Which of P, Q, G, T1 and T2 are needed: 5 electrons in 5 orbitals of the thioformyl radical with its C–S bond stretched to 2.40 Å

The thioformyl radical (CHS, SMILES [CH]=S), with its C–S bond stretched from 1.56 to 2.40 Å. It lies in the xy plane. We keep 5 electrons in 5 localized ROHF/6-31G orbitals of the doublet, and freeze the other 18. Filled in the mean field: 1 = σ(C–S), 2 = p(S). Half filled: 3 = p(C). Empty: 4 = σ*(C–S), 5 = pz(C).

H = Σ h_pq E_pq + ½ Σ (pq|rs)(E_pq E_rs − δ_qr E_ps), where E_pq = a_p†a_q + b_p†b_q, and a and b annihilate up and down electrons. Our bounds are for this finite model, defined by these rounded integrals, with h_pq = h_qp, (pq|rs) = (qp|rs) = (rs|pq) and all others zero. All energies are in millihartree.
h11 = −2215, h22 = −1544, h33 = −1834, h44 = −1614, h55 = −1846, h12 = 8, h13 = 6, h14 = −109, h23 = −59, h24 = 8, h34 = 18
(11|11) = 591, (11|22) = 259, (11|33) = 498, (11|44) = 354, (11|55) = 520, (22|22) = 457, (22|33) = 220, (22|44) = 393, (22|55) = 216, (33|33) = 559, (33|44) = 297, (33|55) = 510, (44|44) = 440, (44|55) = 298, (55|55) = 588
(12|12) = 5, (13|13) = 80, (14|14) = 66, (15|15) = 83, (23|23) = 11, (24|24) = 23, (25|25) = 1, (34|34) = 34, (35|35) = 31, (45|45) = 12
(11|12) = −2, (11|13) = 6, (11|14) = 112, (11|23) = 31, (11|24) = −8, (11|34) = −47, (22|12) = −2, (22|13) = −33, (22|14) = −48, (22|23) = −30, (22|24) = 8, (22|34) = 40, (33|12) = 1, (33|13) = 51, (33|14) = 86, (33|23) = 39, (33|24) = −9, (33|34) = −68, (44|12) = −4, (44|13) = −38, (44|14) = −21, (44|23) = −12, (44|24) = 4, (44|34) = 26, (55|12) = −2, (55|13) = 26, (55|14) = 103, (55|23) = 35, (55|24) = −8, (55|34) = −65
(12|13) = 12, (12|14) = −2, (12|23) = −3, (12|24) = −8, (12|34) = 3, (13|14) = 2, (13|23) = 6, (13|24) = −2, (13|34) = 2, (14|23) = 17, (14|24) = −5, (14|34) = −36, (15|35) = 16, (15|45) = 25, (23|24) = 3, (23|34) = −14, (24|34) = 1, (25|35) = 3, (25|45) = −1, (35|45) = −3

We want the energy E of the lowest doublet to within 4. In which order should the standard conditions be added, and which make others redundant? The variational 2-RDM (two-electron reduced density matrix) lower bound, or bootstrap, is a semidefinite program. Its unknowns are the one- and two-body moments (expectation values), and it minimizes ⟨H⟩ under conditions that the true state meets. The moments that it finds, the minimizer, need not be those of any state. They can be taken real, and averaged over spin rotations and the changes of orbitals' signs that leave H unchanged. For an open shell, averaging over rotations makes the program smaller but the bound weaker. They obey the sum rules ⟨N⟩ = 5, ⟨E_pq N⟩ = 5⟨E_pq⟩ and ⟨S²⟩ = ¾. The usual conditions are ⟨O†O⟩ ≥ 0 for every O that removes two electrons (the P condition), adds two (Q) or moves one (G), and each splits into a singlet and a triplet block by the spin of O. We start with P alone. We leave aside doublet T2, which is by far the largest block. At each step we try several further conditions, and keep the cheapest that meets the target, or else the cheapest that gains at least half as much as the best.

For orbital 1, say, α1 = a1†a1, β1 = b1†b1, α1′ = 1 − α1, n1 = E11, m1 = 2 − n1, q1 = n1 − 1, S1 is its spin, and z1, s1 and d1 project on zero, single and double occupation. A configuration lists the number of electrons in each orbital. The upper bound comes from a trial state, here the lowest doublet eigenvector, at −5983.911. Its main configurations, with their weights rounded down, are 21110 42.3%, 21200 25.4%, 22100 23.8%, 22010 2.3%, 11210 1.9%, 01112 0.82%. Numbers are computed in floating point unless they are called proved. Proved bounds are rounded outwards. Unproved energies and gains can be off by 1 in their last digit, as we round them so that they add up. Working uses the printed numbers, an expectation value given without working uses the unrounded moments, and a 0 may be a small number rounded.

Step 1. P alone gives −7099.567, which leaves a gap of 1115.656. We show a few of the moments, rounded, in units of 10⁻³. We mostly pick ones that differ a lot from the trial state's, or that a test below depends on.
moment | meaning | trial state | minimizer
z1 | σ(C–S) empty | 17 | −832
z2 | p(S) empty | 6 | −1001
m1m2 | holes in σ(C–S) times holes in p(S) | 55 | 2507
S1·S2 | spin correlation of σ(C–S) and p(S) | −3 | −570
E31 | an electron from σ(C–S) to p(C) | 88 | 728
E41 | an electron from σ(C–S) to σ*(C–S) | −107 | 161
E41m1 | an electron from σ(C–S) to σ*(C–S), times holes in σ(C–S) | 2 | 835
Against the trial state, the minimizer changes the terms of H that move no electrons by −673.67. Among the others, it saves most on moving an electron from σ(C–S) to σ*(C–S) (−323.15), then an electron from σ(C–S) to p(C) (−191.32).

To find the numbered tests, we scan thousands of simple inequalities at the minimizer, and pick a few that it breaks, favouring short ones with a large estimated gain.

(1) This tests the amplitude for moving an electron from σ(C–S) to σ*(C–S) with the Q operators u = a1†b1†, v = a1†b4† and w = b1†a4†.
⟨u†u⟩ = ⟨α1′β1′⟩ = ⟨z1⟩ = −832, which is already impossible
⟨v†v⟩ = ⟨α1′β4′⟩ = ⟨½ m1 − ¼ m1n4 − ⅓ S1·S4⟩ = ½(−264) − ¼(−172) − ⅓(−275) ≈ 2.7
⟨w†w⟩ = ⟨β1′α4′⟩ = ⟨½ m1 − ¼ m1n4 − ⅓ S1·S4⟩ = ½(−264) − ¼(−172) − ⅓(−275) ≈ 2.7
⟨u†v⟩ = ⟨−b4†b1α1′⟩ = ⟨−½ E41m1⟩ = −½(835) = −417.5
⟨u†w⟩ = ⟨a4†a1β1′⟩ = ⟨½ E41m1⟩ = ½(835) = 417.5
⟨v†w⟩ = ⟨−a1†b4†b1a4⟩ = ⟨⅔ S1·S4⟩ = ⅔(−275) ≈ −183
For O = 2u + v − w, ⟨O†O⟩ = 4(−832) + 2.7 + 2.7 + 4(−417.5) − 4(417.5) − 2(−183) ≈ −6297, which is impossible. The trial state gives 136.

(2) This tests the spins and occupations of p(S) with the G operators u = β1′, v = α2 and w = β2′.
⟨u†u⟩ = ⟨β1′⟩ = ⟨½ m1⟩ = ½(−264) = −132, which is already impossible
⟨v†v⟩ = ⟨α2⟩ = ⟨1 − ½ m2⟩ = 1000 − ½(−9) = 1004.5
⟨w†w⟩ = ⟨β2′⟩ = ⟨½ m2⟩ = ½(−9) = −4.5, which is already impossible
⟨u†v⟩ = ⟨β1′ − β1′α2′⟩ = ⟨½ m1 − ¼ m1m2 + ⅓ S1·S2⟩ = ½(−264) − ¼(2507) + ⅓(−570) ≈ −949
⟨u†w⟩ = ⟨β1′β2′⟩ = ⟨¼ m1m2 + ⅓ S1·S2⟩ = ¼(2507) + ⅓(−570) ≈ 437
⟨v†w⟩ = ⟨β2′ − α2′β2′⟩ = ⟨½ m2 − z2⟩ = ½(−9) − (−1001) = 996.5
For O = u + v − w, ⟨O†O⟩ = −132 + 1004.5 + (−4.5) + 2(−949) − 2(437) − 2(996.5) = −3897, which is impossible. The trial state gives 322.

Erdahl's T1 condition is ⟨O†O + OO†⟩ ≥ 0 for any sum O of products of three annihilators. The three-body terms cancel. T2 is like T1, but for products of a creator followed by two annihilators. Doublet or quartet limits O to that spin.
A condition's cost is its number of Lagrange multipliers: one for an equation or inequality, and r(r + 1)/2 for each spin block with r rows, which makes 1000 for P, Q and G. Its least eigenvalue is that of its matrix at the current minimizer, in the moments' units, with a row for each distinct product of operators. Its gain is the rise in the bound when we add it and solve again.
condition | cost | least eigenvalue | gain
singlet Q | 120 | −1468 | 590.962
triplet Q | 55 | −370 | 354.602
singlet G | 325 | −3630 | 1004.752
triplet G | 325 | −1774 | 540.213
doublet T1 | 820 | −1482 | 893.694
quartet T1 | 55 | −371 | 274.137
quartet T2 | 1275 | −1784 | 804.577
We keep singlet Q, and the gap falls to 524.694.

Step 2.
moment | meaning | trial state | minimizer
m2n4 | holes in p(S) times electrons in σ*(C–S) | 482 | 1286
S1·S4 | spin correlation of σ(C–S) and σ*(C–S) | −17 | −432
S3·S4 | spin correlation of p(C) and σ*(C–S) | −271 | 73
E41 | an electron from σ(C–S) to σ*(C–S) | −107 | −509
E41m2 | an electron from σ(C–S) to σ*(C–S), times holes in p(S) | −90 | −1413

(3) This tests the amplitude for moving an electron from σ(C–S) to σ*(C–S) with the T1 operators u = a2b2a4, v = a1a2b2 and w = a2b2a3, writing (u,v) for ⟨u†v + vu†⟩.
(u,u) = ⟨α2β2α4 + α2′β2′α4′⟩ = ⟨½ n4 + z2 − ½ m2n4⟩ = ½(715) + 4 − ½(1286) = −281.5, which is already impossible
(v,v) = ⟨α1α2β2 + α1′α2′β2′⟩ = ⟨1 − ½ m1 − m2 + z2 + ½ m1m2⟩ = 1000 − ½(87) − 987 + 4 + ½(820) = 383.5
(w,w) = ⟨α2β2α3 + α2′β2′α3′⟩ = ⟨½ − ½ m2 + ½ q3 + z2 − ½ m2q3⟩ = 500 − ½(987) + ½(−225) + 4 − ½(186) = −195, which is already impossible
(u,v) = ⟨a4†a1 − a4†a1α2′ − a4†a1β2′⟩ = ⟨½ E41 − ½ E41m2⟩ = ½(−509) − ½(−1413) = 452
(u,w) = ⟨a4†a3 − a4†a3α2′ − a4†a3β2′⟩ = ⟨½ E43 − ½ E43m2⟩ = ½(288) − ½(603) = −157.5
(v,w) = ⟨a3†a1 − a3†a1α2′ − a3†a1β2′⟩ = ⟨½ E31 − ½ E31m2⟩ = ½(−88) − ½(−213) = 62.5
For O = 3u − v + w, (O,O) = 9(−281.5) + 383.5 + (−195) − 6(452) + 6(−157.5) − 2(62.5) = −6127, which is impossible. The trial state gives 795.

(4) An odd number of electrons in σ*(C–S) leaves a net spin. With Y = 2 m2 − n4 − 1 and T = 2 S1 + S4, Y + 2Tz is odd, so its square is at least 1, and averaging over rotations gives 3Y² + 4T² ≥ 3.
⟨Y²⟩ = ⟨1 + 3 n4 + 8 z2 + 2 d4 − 4 m2n4⟩ = 1000 + 3(715) + 8(4) + 2(74) − 4(1286) = −1819
⟨T²⟩ = ⟨3 s1 + ¾ s4 + 4 S1·S4⟩ = 3(−172) + ¾(567) + 4(−432) ≈ −1819
⟨3Y² + 4T² − 3⟩ = 3(−1819) + 4(−1819) − 3000 = −15733, which is impossible. The trial state gives 469.

condition | cost | least eigenvalue | gain
triplet Q | 55 | −372 | 143.660
singlet G | 325 | −950 | 439.501
triplet G | 325 | −454 | 87.984
doublet T1 | 820 | −606 | 437.193
quartet T1 | 55 | −424 | 126.154
quartet T2 | 1275 | −822 | 384.071
We keep singlet G, and the gap falls to 85.193.

Step 3.
moment | meaning | trial state | minimizer
m1 | holes in σ(C–S) | 68 | −176
n5 | electrons in pz(C) | 57 | 607
S1·S4 | spin correlation of σ(C–S) and σ*(C–S) | −17 | −386
E41 | an electron from σ(C–S) to σ*(C–S) | −107 | −464
E41² | a pair from σ(C–S) to σ*(C–S) | −70 | −483

T2′ extends T2 by letting each of its two squares add its own single annihilators, on any of the same orbitals, to O.
(5) This tests the spins and occupations of σ(C–S) and σ*(C–S) with the T2′ operators u = b1†a1b4 and v = α1′a4.
(u,u) = ⟨α1β1′β4 + α1′β1β4′⟩ = ⟨½ m1 − z1 − ⅔ S1·S4⟩ = ½(−176) − 195 − ⅔(−386) ≈ −25.7, which is already impossible
(v,v) = ⟨α1′α4 + α1′α4′⟩ = ⟨½ m1⟩ = ½(−176) = −88, which is already impossible
(u,v) = ⟨−a1†b4†b1a4⟩ = ⟨⅔ S1·S4⟩ = ⅔(−386) ≈ −257
For O = u + v, (O,O) = −25.7 + (−88) + 2(−257) ≈ −628, which is impossible. The trial state gives 39.

(6) This tests the spins and occupations of σ(C–S) and σ*(C–S) with the Q operators u = a1†b4† and v = b1†a4†.
⟨u†u⟩ = ⟨α1′β4′⟩ = ⟨½ m1 − ¼ m1n4 − ⅓ S1·S4⟩ = ½(−176) − ¼(67) − ⅓(−386) ≈ 23.9
⟨v†v⟩ = ⟨β1′α4′⟩ = ⟨½ m1 − ¼ m1n4 − ⅓ S1·S4⟩ = ½(−176) − ¼(67) − ⅓(−386) ≈ 23.9
⟨u†v⟩ = ⟨−a1†b4†b1a4⟩ = ⟨⅔ S1·S4⟩ = ⅔(−386) ≈ −257
For O = u + v, ⟨O†O⟩ = 23.9 + 23.9 + 2(−257) ≈ −466, which is impossible. The trial state gives 27.8.

condition | cost | least eigenvalue | gain
triplet Q | 55 | −249 | 52.949
triplet G | 325 | −501 | 59.347
doublet T1 | 820 | −148 | 46.332
quartet T1 | 55 | −269 | 52.179
quartet T2 | 1275 | −616 | 69.839
We keep triplet Q, and the gap falls to 32.244.

Step 4.
moment | meaning | trial state | minimizer
n5 | electrons in pz(C) | 57 | 596
q3 | excess electrons in p(C) | 246 | −113
z1 | σ(C–S) empty | 17 | 73
m1n5 | holes in σ(C–S) times electrons in pz(C) | 79 | 282
E41 | an electron from σ(C–S) to σ*(C–S) | −107 | −284
Against the trial state, the minimizer changes the terms of H that move no electrons by +30.74. Among the others, it saves most on moving an electron from σ(C–S) to σ*(C–S) (−57.67).

(7) The spin of σ(C–S) can't pair fully with p(S) and σ*(C–S) at once. They have spin j ≤ 1, and its product with a spin ½ is at least −(j + 1)/2. So S1·(S2 + S4) ≥ −s1.
⟨s1 + S1·S2 + S1·S4⟩ = 42 + (−85) + (−106) = −149, which is impossible. The trial state gives 12.8.

(8) This tests the amplitude for moving two electrons from σ(C–S) and p(C) to pz(C) with the T1 operators u = a1a5b5, v = a1a4b4 and w = a1b1a3.
(u,u) = ⟨α1α5β5 + α1′α5′β5′⟩ = ⟨½ m1 + d5 − ½ m1n5⟩ = ½(189) + 28 − ½(282) = −18.5, which is already impossible
(v,v) = ⟨α1α4β4 + α1′α4′β4′⟩ = ⟨½ m1 + d4 − ½ m1n4⟩ = ½(189) + 35 − ½(188) = 35.5
(w,w) = ⟨α1β1α3 + α1′β1′α3′⟩ = ⟨½ − ½ m1 + ½ q3 + z1 − ½ m1q3⟩ = 500 − ½(189) + ½(−113) + 73 − ½(30) = 407
(u,v) = ⟨a5†b5†b4a4⟩ = ⟨½ E54²⟩ = ½(30) = 15
(u,w) = ⟨−a5†b5†b1a3⟩ = ⟨−½ E51E53⟩ = −½(−67) = 33.5
(v,w) = ⟨−a4†b4†b1a3⟩ = ⟨−½ E41E43⟩ = −½(73) = −36.5
For O = 7u − 2v − w, (O,O) = 49(−18.5) + 4(35.5) + 407 − 28(15) − 14(33.5) + 4(−36.5) = −1392.5, which is impossible. The trial state gives 845.

condition | cost | least eigenvalue | gain
triplet G | 325 | −60 | 7.028
doublet T1 | 820 | −84 | 12.333
quartet T1 | 55 | −53 | 4.863
quartet T2 | 1275 | −119 | 16.890
We keep doublet T1, and the gap falls to 19.911.

Step 5.
moment | meaning | trial state | minimizer
n5 | electrons in pz(C) | 57 | 606
q3 | excess electrons in p(C) | 246 | −86
S1·S4 | spin correlation of σ(C–S) and σ*(C–S) | −17 | −112
S4·S5 | spin correlation of σ*(C–S) and pz(C) | 0 | −100
E41 | an electron from σ(C–S) to σ*(C–S) | −107 | −295

(9) This tests the amplitude for moving an electron from σ(C–S) to σ*(C–S) with the T2 operators u = b1†a1a4, v = b2†a2a4 and w = b5†a1a5.
(u,u) = ⟨α1β1′α4 + α1′β1α4′⟩ = ⟨½ m1 − z1 + ⅔ S1·S4⟩ = ½(177) − 37 + ⅔(−112) ≈ −23.2, which is already impossible
(v,v) = ⟨α2β2′α4 + α2′β2α4′⟩ = ⟨½ m2 − z2 + ⅔ S2·S4⟩ = ½(764) − 7 + ⅔(70) ≈ 422
(w,w) = ⟨α1α5β5′ + α1′α5′β5⟩ = ⟨½ n5 − d5 + ⅔ S1·S5⟩ = ½(606) − 23 + ⅔(18) = 292
(u,v) = ⟨−a1†b2†b1a2⟩ = ⟨⅔ S1·S2⟩ = ⅔(−65) ≈ −43
(u,w) = ⟨−a4†b5†b1a5⟩ = ⟨−⅙ E41n5 − ⅓ E51E45⟩ = −⅙(−251) − ⅓(−91) ≈ 72
(v,w) = 0
For O = 6u + v − w, (O,O) = 36(−23.2) + 422 + 292 + 12(−43) − 12(72) − 2(0) ≈ −1501, which is impossible. The trial state gives 581.

(10) This tests the amplitude for moving an electron from σ(C–S) to p(C) with the T1 operators u = a1a4a5, v = a1a3a5 and w = a3a4a5.
(u,u) = ⟨α1α4α5 + α1′α4′α5′⟩ = ⟨½ m1 − ¼ m1n4 − ¼ m1n5 + ¼ n4n5 + ⅓ S1·S4 + ⅓ S1·S5 + ⅓ S4·S5⟩ = −10, which is already impossible
(v,v) = ⟨α1α3α5 + α1′α3′α5′⟩ = ⟨¼ m1 + ¼ n5 − ¼ m1q3 − ¼ m1n5 + ¼ q3n5 + ⅓ S1·S3 + ⅓ S1·S5 + ⅓ S3·S5⟩ = 125
(w,w) = ⟨α3α4α5 + α3′α4′α5′⟩ = ⟨½ − ½ q3 − ¼ n4 − ¼ n5 + ¼ q3n4 + ¼ q3n5 + ¼ n4n5 + ⅓ S3·S4 + ⅓ S3·S5 + ⅓ S4·S5⟩ = 205
(u,v) = ⟨−a4†a3α1′ + a4†a3α5⟩ = ⟨−⅙ E43m1 + ⅙ E43n5 − ⅙ E41E13 − ⅙ E53E45⟩ = 27
(u,w) = ⟨−a3†a1 + a3†a1α4 + a3†a1α5⟩ = ⟨−½ E31 + ⅙ E31n4 + ⅙ E31n5 − ⅙ E41E34 − ⅙ E51E35⟩ = 57
(v,w) = ⟨a4†a1 − a4†a1α3 − a4†a1α5⟩ = ⟨⅓ E41 − ⅙ E41q3 − ⅙ E41n5 + ⅙ E31E43 + ⅙ E51E45⟩ = −65
For O = 4u − v − w, (O,O) = 16(−10) + 125 + 205 − 8(27) − 8(57) + 2(−65) = −632, which is impossible. The trial state gives 200.

condition | cost | least eigenvalue | gain
triplet G | 325 | −46 | 5.515
quartet T1 | 55 | −40 | 4.271
quartet T2 | 1275 | −72 | 9.592
We keep triplet G, and the gap falls to 14.396.

We stop here, at our limit of five steps.

The bound falls short of the target.

We are left with singlet P, triplet P, singlet Q, singlet G, triplet Q, doublet T1 and triplet G, which cost 1820 and leave 14.396. For comparison, P, Q and G leave 25.216, and all nine blocks leave 10.307. Adding all of T2′ to those, at a cost of 10455, would leave 4.482.

For the member of the multiplet with Sz = S, which S₊ annihilates, instead of the average over rotations, P, Q and G alone would cost 2795 and leave an energy gap of 16.008.

For the conditions that we kept, the Lagrange multipliers write H as a constant plus terms with nonnegative expectation values (a sum-of-squares certificate, too long to print). Rounding them and the trial state, checking in exact arithmetic and rounding the result outwards proves −5998.308 ≤ E ≤ −5983.911.
Evaluating the certificate in the trial state shows where the remaining gap is, rounded so as to add up: 0.726 in singlet P, 1.203 in singlet Q, 4.061 in singlet G, 1.101 in triplet Q, 4.669 in doublet T1 and 2.636 in triplet G. The other condition has under 0.001.